A correlation in the Ising antiferromagnet on a two-dimensional net with coordination 4

The infinite net has sites A and B in each cell (x,y). The bonds are A–B, A–B(0,−1), A–B(1,−1), A–B(1,1) and their translates, where a bare letter means cell 0. Each site has a spin + or −, and δᵢⱼ is 1 for equal spins and 0 otherwise. The Boltzmann weight has a factor (2/3)^δᵢⱼ for each bond. Up to a shift of the energy's zero, that is H = −ΣJσᵢσⱼ with βJ = −0.203. Bound ⟨δᵢⱼ⟩ on sites A and B(1,−1), averaged over the lattice's symmetries, in any periodic Gibbs state.

Bounds are rounded outwards (lower ones down, upper ones up), and the gaps between them come from the printed numbers.

Averaging over lattice symmetries and reversing all spins keeps a state Gibbs. In a Gibbs state any finite set of free sites has Boltzmann probabilities given its boundary (the Dobrushin–Lanford–Ruelle equations), but the boundary's distribution is unknown. So any quantity's average lies between its least and greatest conditional mean, and terms that average to zero by symmetry may be added to it first. The tables give these conditional means, with one boundary state for each distinct row of means, and in each ⟨X⟩ is the wanted average.

Let site 0 = A be free, with the boundary 1 = B, 2 = B(0,−1), 3 = B(1,−1), 4 = B(1,1). Take X = (δ₀₃ + δ₀₄)/2.
boundary | odds +:− | X
++++ | 16:81 | 16/97
+++− | 4:9 | 1/2
+−++ | 4:9 | 4/13
X is least at ++++, so ⟨X⟩ ≥ 16/97. X is greatest at +++−, so ⟨X⟩ ≤ 1/2.

Let sites 0 = B(1,−1) and 1 = A be free, with the boundary 2 = A(1,−1), 3 = A(1,0), 4 = A(0,−2), 5 = B, 6 = B(0,−1), 7 = B(1,1). Take X = δ₀₁ and Y = (δ₀₄ + δ₁₇)/2. By symmetry ⟨X⟩ = ⟨Y⟩.
boundary | odds ++:+−:−+:−− | X | Y | X + (4/11)(X − Y) | X − (3/10)(X − Y)
++++++ | 64:324:324:729 | 0.55031 | 0.26926 | 0.653 | 0.466
+++++− | 16:36:81:81 | 97/214 | 169/428 | 0.475 | 0.436
++++−+ | 16:36:81:81 | 97/214 | 149/428 | 0.492 | 0.422
++++−− | 16:16:81:36 | 52/149 | 42/149 | 0.373 | 0.329
+++−−+ | 16:16:81:36 | 52/149 | 129/298 | 0.318 | 0.374
+++−−− | 144:64:729:144 | 0.2664 | 0.1924 | 0.2933 | 0.244
++−++− | 4:9:9:9 | 13/31 | 18/31 | 0.361 | 29/62
++−+−+ | 4:9:9:9 | 13/31 | 1/2 | 0.390 | 0.444
++−+−− | 4:4:9:4 | 8/21 | 1/2 | 0.338 | 0.417
++−−−+ | 4:4:9:4 | 8/21 | 13/21 | 0.294 | 0.452
+−++−+ | 4:9:9:9 | 13/31 | 13/31 | 0.419 | 0.419
+−++−− | 4:4:9:4 | 8/21 | 8/21 | 0.381 | 0.381
X + (4/11)(X − Y) is least at +++−−−, so ⟨X⟩ ≥ 0.2933. X − (3/10)(X − Y) is greatest at ++−++−, so ⟨X⟩ ≤ 29/62.

Using every such identity gives a linear program for the boundary states' probabilities. Each row below adds one set of free sites, which replaces any that it contains. Gaps are relative to |⟨δᵢⱼ⟩ − 1/2|, the distance from random states, which is 0.104 at the last row's midpoint.
region added | unknowns | ⟨δᵢⱼ⟩ ≥ | ⟨δᵢⱼ⟩ ≤ | gap | time
each single site | 6 | 0.164 | 0.500 | 323% | <0.01 s
B(1,−1), A | 20 | 0.293 | 0.468 | 168% | <0.01 s
B(0,−1), A | 40 | 0.321 | 0.444 | 118% | 0.01 s
A, B(1,1), A(0,2) | 92 | 0.346 | 0.430 | 81% | 0.02 s
A(1,−1), B(1,−1), A | 200 | 0.353 | 0.425 | 69% | 0.06 s
B(1,−1), A, B(1,1), A(0,2) | 400 | 0.362 | 0.423 | 59% | 0.2 s
A(1,−1), B(1,−1), A, B(2,0), A(1,1) | 1,296 | 0.380 | 0.412 | 31% | 4 s
A(1,−1), B(1,−1), A, B(2,0), A(1,1), B(1,1) | 1,328 | 0.385 | 0.408 | 22% | 3 s

In row 6, the range is [0.297, 0.513] from one region and its own symmetries alone, the same with identities between single sites and [0.361, 0.423] with those between pairs. With the weight (2/3)^(δᵢⱼ) changed to w^(δᵢⱼ), row 6 gives [0.035, 0.372] at w = 1/3, [0.193, 0.393] at w = 1/2, [0.435, 0.452] at w = 4/5 and [0.464, 0.470] at w = 7/8.